Testing seven moments of four fermion modes

The c are fermion operators, and n = c†c. Does any state have these means?
  (a) ⟨n₃⟩ = 0.25, ⟨n₄⟩ = 0.9, ⟨n₁n₃⟩ = 0.15, ⟨n₂n₄⟩ = 0.2, ⟨n₃n₄⟩ = 0.25, ⟨n₄c†₂c₃⟩ = 0.4, ⟨c†₁c†₄c₃c₂⟩ = −0.25
  (b) ⟨n₃⟩ = 0.8, ⟨n₄⟩ = 0.3, ⟨n₁n₃⟩ = 0.6, ⟨n₂n₄⟩ = 0.16, ⟨n₃n₄⟩ = 0.04, ⟨n₄c†₂c₃⟩ = 0.18, ⟨c†₁c†₄c₃c₂⟩ = −0.1
  (c) ⟨n₃⟩ = 0.7, ⟨n₄⟩ = 0.2, ⟨n₁n₃⟩ = 0.3, ⟨n₂n₄⟩ = 0, ⟨n₃n₄⟩ = 0, ⟨n₄c†₂c₃⟩ = −0.2, ⟨c†₁c†₄c₃c₂⟩ = 0.2
  (d) ⟨n₃⟩ = 0.48, ⟨n₄⟩ = 0.8, ⟨n₁n₃⟩ = 0.04, ⟨n₂n₄⟩ = 0.06, ⟨n₃n₄⟩ = 0.44, ⟨n₄c†₂c₃⟩ = 0.32, ⟨c†₁c†₄c₃c₂⟩ = 0.5

(a) For A = x₁·c†₁c₃ + x₂·c†₂c₄ + x₃·c†₃c₄ with real x, every state has ⟨A†A⟩ = xᵀMx ≥ 0 (the G condition). Here Mᵢⱼ is the real part of ⟨Oᵢ†Oⱼ⟩, for the operators O in A. The given means are real, so the adjoint of each operator has the same mean:
  M₁₁ = ⟨n₃⟩ − ⟨n₁n₃⟩; M₁₂ = −⟨c†₁c†₄c₃c₂⟩; M₁₃ = 0
  M₂₂ = ⟨n₄⟩ − ⟨n₂n₄⟩; M₂₃ = −⟨n₄c†₂c₃⟩
  M₃₃ = ⟨n₄⟩ − ⟨n₃n₄⟩
With the given numbers, M = [[0.1, 0.25, 0], [0.25, 0.7, −0.4], [0, −0.4, 0.65]]. No principal 2 × 2 minor is negative. Completing squares,
  20xᵀMx = (1/2)(2x₁ + 5x₂)² + (1/6)(3x₂ − 16x₃)² − (89/3)x₃².

The squared forms are independent, so a negative coefficient makes xᵀMx negative for some x, and no state has these means. For example, A = 2c†₁c₃ − c†₂c₄ − c†₃c₄ demands 4⟨n₃⟩ + 2⟨n₄⟩ − 4⟨n₁n₃⟩ − ⟨n₂n₄⟩ − ⟨n₃n₄⟩ − 2⟨n₄c†₂c₃⟩ + 4⟨c†₁c†₄c₃c₂⟩ ≥ 0, but 4·0.25 + 2·0.9 − 4·0.15 − 0.2 − 0.25 − 2·0.4 + 4·(−0.25) = −0.05.

(b) With the given numbers, M = [[0.2, 0.1, 0], [0.1, 0.14, −0.18], [0, −0.18, 0.26]]. Completing squares,
  50xᵀMx = (5/2)(2x₁ + x₂)² + (9/2)(x₂ − 2x₃)² − 5x₃².

No state has these means: A = c†₁c₃ − 2c†₂c₄ − c†₃c₄ demands ⟨n₃⟩ + 5⟨n₄⟩ − ⟨n₁n₃⟩ − 4⟨n₂n₄⟩ − ⟨n₃n₄⟩ − 4⟨n₄c†₂c₃⟩ + 4⟨c†₁c†₄c₃c₂⟩ ≥ 0, but 0.8 + 5·0.3 − 0.6 − 4·0.16 − 0.04 − 4·0.18 + 4·(−0.1) = −0.1.

(c) With the given numbers, M = [[0.4, −0.2, 0], [−0.2, 0.2, 0.2], [0, 0.2, 0.2]]. Completing squares,
  5xᵀMx = (x₂ + x₃)² + (1/2)(2x₁ − x₂)² − (1/2)x₂².

No state has these means: A = c†₁c₃ + 2c†₂c₄ − c†₃c₄ demands ⟨n₃⟩ + 5⟨n₄⟩ − ⟨n₁n₃⟩ − 4⟨n₂n₄⟩ − ⟨n₃n₄⟩ + 4⟨n₄c†₂c₃⟩ − 4⟨c†₁c†₄c₃c₂⟩ ≥ 0, but 0.7 + 5·0.2 − 0.3 + 4·(−0.2) − 4·0.2 = −0.2.

(d) With the given numbers, M = [[0.44, −0.5, 0], [−0.5, 0.74, −0.32], [0, −0.32, 0.36]]. Completing squares,
  50xᵀMx = (2/9)(−8x₂ + 9x₃)² + (1/22)(22x₁ − 25x₂)² − (1115/198)x₂².

No state has these means: A = c†₁c₃ + c†₂c₄ + c†₃c₄ demands ⟨n₃⟩ + 2⟨n₄⟩ − ⟨n₁n₃⟩ − ⟨n₂n₄⟩ − ⟨n₃n₄⟩ − 2⟨n₄c†₂c₃⟩ − 2⟨c†₁c†₄c₃c₂⟩ ≥ 0, but 0.48 + 2·0.8 − 0.04 − 0.06 − 0.44 − 2·0.32 − 2·0.5 = −0.1.